Smearing bounds for an electron gas in four bands

Point charges Z fill space on a rigid background of charge density −3/(4πr_s³), with Coulomb forces, in Hartree units. We bound the ground-state energy per particle, ε, at r_s = 0.2, 1.5, 4 and 40.

Species | Fixed share | Z | Principal masses | Statistics
A | 0.3 | 1 | 1 | Fermi, four flavours
B | 0.4 | 1 | 2, 2, 40 | Fermi, four flavours
C | 0.2 | 1 | 5 | Fermi, two flavours
D | 0.1 | 1 | 8, 8, 16 | Fermi, two flavours

Bounds are rounded outwards (lower ones down, upper ones up), and each species' trial energy is rounded up. Gaps come from the printed numbers.

Following Lieb and Narnhofer, smear each charge over a radius R, with a share Q(y) of it within yR. By Newton's theorem that lowers the repulsion, and with the self-energies Z²α/R added the electrostatic energy is positive. Here α = (1 + ∫₀¹Q²/y² dy)/2. The background costs ZβR²/(2r_s³) more, with β = ∫₀¹y² dQ. The best R = r_s∛(Zα/β) bounds the potential energy by −cZ^(5/3)/r_s, where c = (3/2)∛(α²β).

(a) The density ∝ y²(1 − y⁵) has Q = 2y⁵ − y¹⁰, so Q²/y² = 4y⁸ − 4y¹³ + y¹⁸. Then 2α = 1 + 4/9 − 2/7 + 1/19 = 1450/1197, and β = 10/7 − 5/6 = 25/42. So ∛(α/β) = 1.006 and c ≤ 0.9033.

(b) The density ∝ y³(1 + 2y²)(1 − y²)² has Q = 5y⁶ − 9y¹⁰ + 5y¹², so Q²/y² = 25y¹⁰ − 90y¹⁴ + 50y¹⁶ + 81y¹⁸ − 90y²⁰ + 25y²². Then 2α = 1 + 25/11 − 6 + 50/17 + 81/19 − 30/7 + 25/23 = 731232/572033, and β = 15/4 − 15/2 + 30/7 = 15/28. So ∛(α/β) = 1.061 and c ≤ 0.9040.

(c) The density ∝ y³(1 − y⁶) has Q = 2y⁶ − y¹², so Q²/y² = 4y¹⁰ − 4y¹⁶ + y²². Then 2α = 1 + 4/11 − 4/17 + 1/23 = 5040/4301, and β = 3/2 − 6/7 = 9/14. So ∛(α/β) = 0.9696 and c ≤ 0.9065.

The uniform ball has α = β = 3/5 and c = 9/10, the best of these. Ideal Fermi seas, with the masses' geometric mean, bound the kinetic energy by (0.3 × 0.31194 + 0.4 × 0.069608 + 0.2 × 0.075578 + 0.1 × 0.023618)/r_s² = 0.13890/r_s². From above, fermions take the best of a Fermi sea, a polarized one and a polarized determinant of Gaussians on a bcc lattice. The species are either mixed but independent, or apart in neutral domains, and the table has each one's energy per particle.

r_s | 0.2 | 1.5 | 4 | 40
ε ≥, (a) | −1.044 | −0.5405 | −0.2172 | −0.02250
ε ≥, (b) | −1.048 | −0.5410 | −0.2174 | −0.02252
ε ≥, (c) | −1.060 | −0.5426 | −0.2180 | −0.02258
ε ≥, uniform balls | −1.028 | −0.5383 | −0.2164 | −0.02242
A mixed | 6.582 (sea) | −0.0236 (sea) | −0.0474 (polarized) | −0.01174 (crystal)
B mixed | 0.618 (sea) | −0.1595 (polarized) | −0.0961 (crystal) | −0.01430 (crystal)
C mixed | 0.550 (sea) | −0.1867 (crystal) | −0.0934 (crystal) | −0.01191 (crystal)
D mixed | −0.461 (sea) | −0.1940 (crystal) | −0.0848 (crystal) | −0.00979 (crystal)
ε ≤, mixed | 2.286 | −0.1276 | −0.0798 | −0.01260
A apart | 15.584 (sea) | 0.0670 (sea) | −0.0474 (sea) | −0.01646 (crystal)
B apart | 1.683 (sea) | −0.1787 (polarized) | −0.1151 (crystal) | −0.01892 (crystal)
C apart | 3.234 (sea) | −0.2309 (crystal) | −0.1402 (crystal) | −0.01974 (crystal)
D apart | 0.474 (sea) | −0.3351 (crystal) | −0.1633 (crystal) | −0.02048 (crystal)
ε ≤, apart | 6.043 | −0.1310 | −0.1046 | −0.01850
best gap/(0.9/r_s) | 74% | 68% | 50% | 17%

With each species in its own neutral domain, the kinetic bound becomes 0.31527/r_s², so ε ≥ 3.381 at r_s = 0.2. That exceeds the upper bound, so there they don't separate in that way.